32 particles with the Yukawa repulsion exp(−2r)/r in a periodic 3D cell

32 identical classical particles lie in a periodic cell of volume 32, which is a 1 : 1 : 2 box. They and their images interact by v(r) = exp(−2r)/r. Enclose e₀, the least value of the energy per particle e.

Bounds are rounded outwards (lower ones down, upper ones up). Gaps come from the printed bounds.

The edges are 2.52, 2.52, 5.04, and the wave exp(2πik·x) with indices (n₁ n₂ n₃) has k² = q/25.398, where q = 4n₁² + 4n₂² + n₃². Take Ewald's split v = s + w with s = ∫ exp(−τr²) exp(−1/τ) dτ/√(πτ) over τ > π, and let a hat denote the Fourier transform. Then e = b + ½ Σ s(r) + ½ Σ m ŵ(k). The first sum is over a particle's partners and images, averaged over particles, and the second over k ≠ 0, with m = |Σ exp(2πik·x)|²/1024. The constant is b = [ŵ(0) − w(0)]/2 = 0.840122. Both sums are nonnegative, so e₀ ≥ 0.8401.

A Bravais lattice fits if its reciprocal basis has integer indices with determinant ±32. The best found are:
basis | q | first three r (partners) | ½ Σ s | ½ Σ m ŵ | e, at most
(2 0 4) (0 2 4) (0 2 −4) | 32, 32, 32 | 1.091 (8), 1.26 (6), 1.782 (12) | 0.02048 | 0.01959 | 0.88020
(1 0 5) (1 −2 −3) (1 2 −3) | 29, 29, 29 | 1.056 (4), 1.136 (2), 1.147 (4) | 0.02142 | 0.02076 | 0.88231
(2 0 3) (0 2 4) (0 2 −4) | 25, 32, 32 | 1.008 (4), 1.189 (4), 1.26 (4) | 0.02394 | 0.02270 | 0.88677
(1 −2 2) (0 2 4) (2 2 0) | 24, 32, 32 | 1.045 (4), 1.091 (4), 1.26 (2) | 0.023475 | 0.023298 | 0.88690
None of 304 numerical descents beats the first.

Following Delsarte and Yudin, move a function g(x) = Σ g_k cos(2πk·x)/32 from the first sum to the second. Both stay nonnegative if g lies below s summed over images and g_k ≥ −ŵ(k), and the bound rises by [g₀ − g(0)]/2. Linear programs find g, and Taylor bounds on boxes prove the inequality. Gaps are relative to the 0.0401 between b and the upper bound. Unused waves have g_k = 0, so their ½ Σ m ŵ is dropped, which is listed for the best trial on the same scale. The relaxed (dual) optimum can give an unused wave an impossible m ≤ −0.002, and the first with k² < 5.5 is named.
q up to | waves | lower bound | gap | dropped | violated | seconds
9 | 38 | 0.8446 | 89% | 49% | m(1 1 2) = −0.71 | 0.5
17 | 76 | 0.8554 | 62% | 49% | m(1 0 4) = −0.27 | 0.4
29 | 174 | 0.8595 | 52% | 49% | m(3 0 0) = −0.058 | 0.7
61 | 506 | 0.87927 | 2.3% | 0.25% | m(2 0 7) = −0.17 | 1.6 (second of two passes)
93 | 942 | 0.87980 | 1.0% | under 0.1% | m(2 0 9) = −0.052 | 6.9
121 | 1446 | 0.87985 | 0.87% | under 0.1% | m(1 0 11) = −0.038 | 15
So 0.87985 ≤ e₀ ≤ 0.88020.

Some waves of the best certificate, with m averaged over those related by symmetry (uncertified; 0 means zero within the solvers' tolerance):
indices | number | q | k | ŵ | ŵ + g_k | m, relaxed | m, trial
(0 0 1) | 2 | 1 | 0.198 | 1.45 | 1.49 | 0 | 0
(0 0 2) | 2 | 4 | 0.397 | 0.545 | 0.560 | 0 | 0
(1 0 0) | 4 | 4 | 0.397 | 0.545 | 0.559 | 0 | 0
(1 0 4) | 8 | 20 | 0.887 | 0.0220 | 0.0123 | 0 | 0
(2 0 2) | 8 | 20 | 0.887 | 0.0220 | 0.0102 | 0 | 0
(2 1 0) | 8 | 20 | 0.887 | 0.0220 | 0.00857 | 0 | 0
(2 1 1) | 16 | 21 | 0.909 | 0.0186 | 0.00617 | 0 | 0
(1 1 4) | 8 | 24 | 0.972 | 0.0114 | 0.0032 | 0 | 0
(2 1 2) | 16 | 24 | 0.972 | 0.0114 | 0.0019 | 0 | 0
(0 0 5) | 2 | 25 | 0.992 | 0.00968 | 0.00430 | 0 | 0
(2 0 3) | 8 | 25 | 0.992 | 0.00968 | 0.0017 | 0 | 0
(1 0 5) | 8 | 29 | 1.069 | 0.00516 | 0 | 0.011 | 0
(2 1 3) | 16 | 29 | 1.069 | 0.00516 | 0 | 0.15 | 0
(2 0 4) | 8 | 32 | 1.122 | 0.00325 | 0 | 0.46 | 1
(2 2 0) | 4 | 32 | 1.122 | 0.00325 | 0 | 0.48 | 1
(1 1 5) | 8 | 33 | 1.140 | 0.00279 | 0 | 0.14 | 0
(2 2 1) | 8 | 33 | 1.140 | 0.00279 | 0 | 0.018 | 0
(0 0 6) | 2 | 36 | 1.191 | 0.00178 | 0 | 0.23 | 0
(2 1 4) | 16 | 36 | 1.191 | 0.00178 | 0.00013 | 0 | 0
(2 2 2) | 8 | 36 | 1.191 | 0.00178 | 0 | 0.083 | 0
Over all waves, and from unrounded values, the trial's ½ Σ (ŵ + g_k) m is under 1% of the gap, and its pairs' s − g is the rest.

The infinite fcc crystal has e = 0.88017. That lies within the enclosure, so no frustration is proved.